Effective mass along ∇x from the ground state's density, in a simple cubic lattice with space group Pa3̄

In the infinite continuum, H = −∇² + (∇²√ρ)/√ρ has ground state √ρ, where

ρ = 1 + 0.1 C₁ − 0.2 C₂
C₁ = cos(2x + y) − cos(2x − y) + cyclic
C₂ = sin 2x cos y sin z + cyclic

For small k along ∇x the lowest band is φ|k|². Bound φ = m/m*, which is also a mean-field condensate's superfluid fraction at this density. “+ cyclic” adds the two images, under x → y → z → x, of all the terms before it in its sum.

Bounds are rounded outwards (lower ones down, upper ones up). Percentages come from the printed numbers.

For periodic u, the state √ρ exp(iκ(x + u)) has energy κ²J, where J = ⟨ρ|∇(x + u)|²⟩ is a mean over the cell. The best u is exact to order κ², so φ = min J. Subdividing the cell proves 0.25 ≤ ρ ≤ 1.33, so φ ≥ 0.25. By Cauchy–Schwarz, any conserved current also gives a lower bound. A uniform one gives φ ≥ 1/⟨1/ρ⟩ ≥ 0.93, and straight streamlines (Leggett) the mean of each line's harmonic mean, φ ≥ 0.95. At fixed x, ρ averages to 1, so no u(x) improves on φ ≤ 1.

Any u has a residual r = ∇·ρ∇(x + u), and correcting it would lower J by exactly ⟨r (−∇·ρ∇)⁻¹ r⟩. Replacing ρ there by its extremes puts the minimum between J − R/0.25 and J − R/1.33, where R = ⟨r (−∇²)⁻¹ r⟩. These 35 waves are needed, with −∇²f = tf:

wave | t | mean square
f₁ = cos 2x sin y | 5 | 1/4
f₂ = cos x sin 2z | 5 | 1/4
f₃ = cos 2x cos y sin z | 6 | 1/8
f₄ = cos x sin 2y cos z | 6 | 1/8
f₅ = sin x sin y sin 2z | 6 | 1/8
f₆ = sin x cos y cos z | 3 | 1/8
f₇ = sin 2x | 4 | 1/2
f₈ = sin 2x sin 2y sin z | 9 | 1/8
f₉ = cos 2x sin y cos 2z | 9 | 1/8
f₁₀ = cos x cos 2y sin 2z | 9 | 1/8
f₁₁ = sin 3x cos y cos z | 11 | 1/8
f₁₂ = sin x cos 3y cos z | 11 | 1/8
f₁₃ = sin x cos y cos 3z | 11 | 1/8
f₁₄ = cos 3x sin 2z | 13 | 1/4
f₁₅ = cos 2x sin 3y | 13 | 1/4
f₁₆ = cos 3x sin 2y cos z | 14 | 1/8
f₁₇ = sin 3x sin y sin 2z | 14 | 1/8
f₁₈ = cos 2x cos 3y sin z | 14 | 1/8
f₁₉ = sin x sin 3y sin 2z | 14 | 1/8
f₂₀ = cos x sin 2y cos 3z | 14 | 1/8
f₂₁ = sin 4x | 16 | 1/2
f₂₂ = cos 3x cos 2y sin 2z | 17 | 1/8
f₂₃ = cos 2x sin 3y cos 2z | 17 | 1/8
f₂₄ = sin 2x sin 2y sin 3z | 17 | 1/8
f₂₅ = sin y cos 4z | 17 | 1/4
f₂₆ = sin 3x cos 3y cos z | 19 | 1/8
f₂₇ = sin 3x cos y cos 3z | 19 | 1/8
f₂₈ = sin 4x cos 2y | 20 | 1/4
f₂₉ = sin 4x cos 2z | 20 | 1/4
f₃₀ = sin 2x cos 4z | 20 | 1/4
f₃₁ = sin 4x sin 2y sin z | 21 | 1/8
f₃₂ = cos 2x sin y cos 4z | 21 | 1/8
f₃₃ = sin 3x sin 3y sin 2z | 22 | 1/8
f₃₄ = cos 3x sin 2y cos 3z | 22 | 1/8
f₃₅ = sin 4x cos 2y cos 2z | 24 | 1/8

∇x·∇C₁ = −4 f₁ − 2 f₂ and ∇x·∇C₂ = 2 f₃ + f₄ − f₅. So u = 0 has r = −0.4 f₁ − 0.2 f₂ − 0.4 f₃ − 0.2 f₄ + 0.2 f₅ and R = 0.4²×(1/4)/5 + 0.2²×(1/4)/5 + 0.4²×(1/8)/6 + 0.2²×(1/8)/6 + 0.2²×(1/8)/6 ≈ 0.01500, giving 0.940 ≤ φ ≤ 0.989, which gains nothing from below. Next vary u in f₁, f₂ and f₃.

−∇·(C₁∇f₁) = −3 f₃ + 3 f₅ − 7 f₁₇ + 7 f₁₈ − 4 f₂₁ + 5 f₂₈
−∇·(C₂∇f₁) = (1/2) f₂ − (1/4) f₆ − f₁₀ + (5/4) f₁₁ + (5/4) f₁₂ + (3/2) f₁₄ − 2 f₂₂ − (9/4) f₂₆ + (5/2) f₃₁
−∇·(C₁∇f₂) = −3 f₄ − 3 f₅ − f₇ − 7 f₁₇ + 7 f₂₀ + 5 f₃₀
−∇·(C₂∇f₂) = (1/2) f₁ + (1/4) f₆ + f₈ + (5/4) f₁₁ − (5/4) f₁₃ + 2 f₂₄ − 2 f₂₅ − (9/4) f₂₇ − (5/2) f₃₂
−∇·(C₁∇f₃) = −(3/2) f₁ + f₆ + (5/2) f₉ − 3 f₁₁ − 3 f₁₃ − (7/2) f₁₅ + (9/2) f₂₃ + 5 f₂₇ − (11/2) f₃₁
−∇·(C₂∇f₃) = (3/8) f₄ − (3/8) f₅ + (7/8) f₁₆ + (7/8) f₁₇ − (7/8) f₁₉ − (7/8) f₂₀ + f₂₁ + (5/4) f₂₈ − (5/4) f₂₉ + (11/8) f₃₃ − (11/8) f₃₄ − (3/2) f₃₅

With coefficients c₁, c₂ and c₃, J = 1 + 0.2 c₁ + 0.1 c₂ + 0.1 c₃ + 1.25 c₁² − 0.05 c₁c₂ − 0.075 c₁c₃ + 1.25 c₂² + 0.75 c₃². Near its minimum, u = −0.083 f₁ − 0.042 f₂ − 0.071 f₃ has J ≈ 0.98608 and
r = 0.00015 f₁ + 0.0017 f₂ + 0.0011 f₃ − 0.217925 f₄ + 0.217625 f₅ + 0.00915 f₆ − 0.0042 f₇ − 0.0084 f₈ + 0.01775 f₉ + 0.0166 f₁₀ − 0.05255 f₁₁ − 0.02075 f₁₂ − 0.0108 f₁₃ − 0.0249 f₁₄ − 0.02485 f₁₅ − 0.012425 f₁₆ − 0.099925 f₁₇ + 0.0581 f₁₈ + 0.012425 f₁₉ + 0.041825 f₂₀ − 0.0474 f₂₁ + 0.0332 f₂₂ + 0.03195 f₂₃ − 0.0168 f₂₄ + 0.0168 f₂₅ + 0.03735 f₂₆ + 0.0544 f₂₇ + 0.02375 f₂₈ + 0.01775 f₂₉ + 0.021 f₃₀ − 0.08055 f₃₁ + 0.021 f₃₂ − 0.019525 f₃₃ + 0.019525 f₃₄ + 0.0213 f₃₅.
Then R ≈ 0.002375 (its largest parts being 42% from f₄, 42% from f₅ and 3.8% from f₁₇), so 0.9765 ≤ φ ≤ 0.9843. The best u has the symmetry of ∇x·∇ρ, and all such waves up to a cutoff give:

symmetrized waves in u | J ≤ | φ ≥ | φ ≤ | width/(1 − φ) | time
10 with t ≤ 6 | 0.9842 | 0.9821 | 0.9838 | 10% | 1 ms
22 with t ≤ 12 | 0.9841 | 0.9822 | 0.9838 | 9.7% | 0.9 ms
49 with t ≤ 20 | 0.98362 | 0.98304 | 0.98351 | 2.8% | 1 ms
111 with t ≤ 35 | 0.983452 | 0.983391 | 0.983440 | 0.30% | 2 ms
250 with t ≤ 61 | 0.9834309 | 0.9834262 | 0.9834300 | 0.023% | 5 ms
467 with t ≤ 91 | 0.98342926 | 0.98342875 | 0.98342916 | 0.0025% | 14 ms

So 1.01685005 ≤ m*/m ≤ 1.01685049. Second order in ρ − 1 gives 1 − 0.01500, which is provably too high, by about 9.5% of 1 − φ.

Changing the modulation gives:

ρ | second order | certified φ
1 + 0.05 C₁ − 0.1 C₂ | 0.9963 | [0.9961, 0.9962]
1 − 0.05 C₁ + 0.1 C₂ | 0.9963 | [0.9963, 0.9964]
1 − 0.2 C₂ | 0.9950 | [0.9948, 0.9949]
1 + 0.1 C₁ | 0.9900 | [0.9898, 0.9899]